Anticommuting sets for a multi-spin Ising model in a transverse field on an infinite decorated chain of three sites per cell

Each site has a spin ½ with Pauli matrices X, Y, Z, and a string is a product of these. H is the sum of h over all shifts of the site numbers by multiples of 3. Enclose the ground-state energy per cell, e₀, for
  (a) h = −Z₁Z₂Z₃Z₅ − Z₁Z₂Z₅Z₆ − Z₂Z₃Z₅Z₆ − Z₃Z₄Z₅ − X₁ − X₂ − X₃
  (b) h = −Z₁Z₂Z₃Z₅ − Z₁Z₂Z₅Z₆ − Z₂Z₃Z₅Z₆ − Z₃Z₄Z₅ − 3X₁ − 3X₂ − 3X₃
  (c) h = −3Z₁Z₂Z₃Z₅ − 3Z₁Z₂Z₅Z₆ − 3Z₂Z₃Z₅Z₆ − 3Z₃Z₄Z₅ − X₁ − X₂ − X₃

Bounds are rounded outwards (lower ones down, upper ones up). Percentages come from the rounded numbers as printed.

(a) Giving each term its own lowest eigenvalue, e₀ ≥ −7. After averaging the state over shifts, a string and its shifts have the same mean. These terms anticommute:
  Z₁Z₂Z₃Z₅ with X₁, X₂, X₃, X₅
  Z₁Z₂Z₅Z₆ with X₁, X₂, X₅, X₆
  Z₂Z₃Z₅Z₆ with X₂, X₃, X₅, X₆
  Z₃Z₄Z₅ with X₃, X₄, X₅
A sum Σ aP of mutually anticommuting strings squares to Σ a², so it is at least −√(Σ a²). Splitting the terms into such groups,
  −X₁ − Z₁Z₂Z₃Z₅ ≥ −√(1 + 1) = −√2
  −X₂ − Z₁Z₂Z₅Z₆ ≥ −√(1 + 1) = −√2
  −X₃ − Z₃Z₄Z₅ ≥ −√(1 + 1) = −√2
  −Z₂Z₃Z₅Z₆ ≥ −1
and e₀ ≥ −1 − 3√2 ≥ −5.2427.

Putting a = ⟨P⟩ gives Σ⟨P⟩² ≤ 1 on any such set. These inequalities can be added with weights, even where the sets overlap. The weighted sets
  1 × {Z₁Z₂Z₃Z₅, X₁}
  2 × {Z₁Z₂Z₃Z₅, X₂}
  3 × {Z₃Z₄Z₅, X₃}
  3 × {Z₁Z₂Z₅Z₆, X₁}
  2 × {Z₂Z₃Z₅Z₆, X₂}
  1 × {Z₂Z₃Z₅Z₆, X₃}
add up to 3⟨Z₁Z₂Z₃Z₅⟩² + 3⟨Z₁Z₂Z₅Z₆⟩² + 3⟨Z₂Z₃Z₅Z₆⟩² + 3⟨Z₃Z₄Z₅⟩² + 4⟨X₁⟩² + 4⟨X₂⟩² + 4⟨X₃⟩² ≤ 12. By Cauchy–Schwarz, with each squared coupling divided by its coefficient in that sum,
  ⟨h⟩² ≤ 12·(1/3 + 1/3 + 1/3 + 1/3 + 1/4 + 1/4 + 1/4) = 25,
so e₀ ≥ −5.

For an upper bound, take these blocks side by side (unnormalized, with Z = 1 on ↑), repeated every six sites:
  7|↑↑↑⟩ + |↑↑↓⟩ + |↑↓↑⟩ + |↓↑↑⟩ on sites 1, 4 and 6, with ⟨X₁⟩ = ⟨X₄⟩ = ⟨X₆⟩ = 7/26, ⟨Z₁⟩ = ⟨Z₄⟩ = ⟨Z₆⟩ = 25/26, ⟨Z₁Z₆⟩ = ⟨Z₄Z₆⟩ = 12/13
  7|↑↑↑⟩ + |↑↑↓⟩ + |↑↓↑⟩ + |↓↑↑⟩ on sites 3, 5 and 8, with ⟨X₃⟩ = ⟨X₅⟩ = ⟨X₈⟩ = 7/26, ⟨Z₃⟩ = ⟨Z₅⟩ = ⟨Z₈⟩ = 25/26, ⟨Z₃Z₅⟩ = ⟨Z₅Z₈⟩ = 12/13
A term's mean is the product of its parts' means in the blocks. The terms of h and of its shift by 3 give e₀ ≤ [−(25/26)·(25/26)·(12/13) − (12/13)·(25/26)·(25/26) − (25/26)·(12/13)·(25/26) − (12/13)·(25/26) − 7/26 − 7/26 − 7/26 − (12/13)·(12/13) − (25/26)·(12/13)·(25/26) − (12/13)·(25/26)·(25/26) − (25/26)·(25/26)·(25/26) − 7/26 − 7/26 − 7/26]/2 ≤ −4.2556.

Hence −5 ≤ e₀ ≤ −4.2556, a gap of 17% of the trial energy's depth below the spectrum's mean (at 0). A ring of 12 sites gives −4.351 (uncertified).

(b) Term by term, e₀ ≥ −13. Grouping the terms,
  −3X₁ − Z₁Z₂Z₃Z₅ ≥ −√(9 + 1) = −√10
  −3X₂ − Z₁Z₂Z₅Z₆ ≥ −√(9 + 1) = −√10
  −3X₃ − Z₃Z₄Z₅ ≥ −√(9 + 1) = −√10
  −Z₂Z₃Z₅Z₆ ≥ −1
and e₀ ≥ −1 − 3√10 ≥ −10.4869.

The weighted sets
  1 × {Z₁Z₂Z₃Z₅, X₁}
  2 × {Z₁Z₂Z₃Z₅, X₂}
  3 × {Z₃Z₄Z₅, X₃}
  3 × {Z₁Z₂Z₅Z₆, X₁}
  2 × {Z₂Z₃Z₅Z₆, X₂}
  1 × {Z₂Z₃Z₅Z₆, X₃}
add up to 3⟨Z₁Z₂Z₃Z₅⟩² + 3⟨Z₁Z₂Z₅Z₆⟩² + 3⟨Z₂Z₃Z₅Z₆⟩² + 3⟨Z₃Z₄Z₅⟩² + 4⟨X₁⟩² + 4⟨X₂⟩² + 4⟨X₃⟩² ≤ 12. By Cauchy–Schwarz,
  ⟨h⟩² ≤ 12·(1/3 + 1/3 + 1/3 + 1/3 + 9/4 + 9/4 + 9/4) = 97,
so e₀ ≥ −√97 ≥ −9.8489.

For an upper bound, take the state, repeated every three sites:
  7|↑↑↑⟩ + 6|↑↑↓⟩ + 6|↑↓↑⟩ + 7|↑↓↓⟩ + 6|↓↑↑⟩ + 7|↓↑↓⟩ + 7|↓↓↑⟩ + 6|↓↓↓⟩ on sites 3, 4 and 5, with ⟨X₃⟩ = ⟨X₄⟩ = ⟨X₅⟩ = 84/85, ⟨Z₃⟩ = ⟨Z₅⟩ = ⟨Z₃Z₅⟩ = ⟨Z₄Z₅⟩ = 0, ⟨Z₃Z₄Z₅⟩ = 13/85
This gives ⟨h⟩ = −13/85 − 3·(84/85) − 3·(84/85) − 3·(84/85) = −769/85 ≤ −9.0470.

Hence −9.8489 ≤ e₀ ≤ −9.0470, a gap of 8.9% of the trial energy's depth below the spectrum's mean (at 0). A ring of 12 sites gives −9.185.

(c) Term by term, e₀ ≥ −15. Grouping the terms,
  −X₁ − 3Z₁Z₂Z₃Z₅ ≥ −√(1 + 9) = −√10
  −X₂ − 3Z₁Z₂Z₅Z₆ ≥ −√(1 + 9) = −√10
  −X₃ − 3Z₃Z₄Z₅ ≥ −√(1 + 9) = −√10
  −3Z₂Z₃Z₅Z₆ ≥ −3
and e₀ ≥ −3 − 3√10 ≥ −12.4869.

The weighted sets
  1 × {Z₁Z₂Z₃Z₅, X₁}
  2 × {Z₁Z₂Z₃Z₅, X₂}
  3 × {Z₃Z₄Z₅, X₃}
  3 × {Z₁Z₂Z₅Z₆, X₁}
  2 × {Z₂Z₃Z₅Z₆, X₂}
  1 × {Z₂Z₃Z₅Z₆, X₃}
add up to 3⟨Z₁Z₂Z₃Z₅⟩² + 3⟨Z₁Z₂Z₅Z₆⟩² + 3⟨Z₂Z₃Z₅Z₆⟩² + 3⟨Z₃Z₄Z₅⟩² + 4⟨X₁⟩² + 4⟨X₂⟩² + 4⟨X₃⟩² ≤ 12. By Cauchy–Schwarz,
  ⟨h⟩² ≤ 12·(9/3 + 9/3 + 9/3 + 9/3 + 1/4 + 1/4 + 1/4) = 153,
so e₀ ≥ −3√17 ≥ −12.3694.

For an upper bound, take the state, repeated every three sites:
  |↓↓↑⟩ on sites 3, 4 and 5, with ⟨X₃⟩ = ⟨X₄⟩ = ⟨X₅⟩ = 0, ⟨Z₃⟩ = ⟨Z₃Z₅⟩ = ⟨Z₄Z₅⟩ = −1, ⟨Z₅⟩ = ⟨Z₃Z₄Z₅⟩ = 1
This gives ⟨h⟩ = −3·(−1)·(−1) − 3·(−1)·(−1) − 3·(−1)·(−1) − 3 = −12.

Hence −12.3694 ≤ e₀ ≤ −12, a gap of 3.1% of the trial energy's depth below the spectrum's mean (at 0). A ring of 12 sites gives −12.113.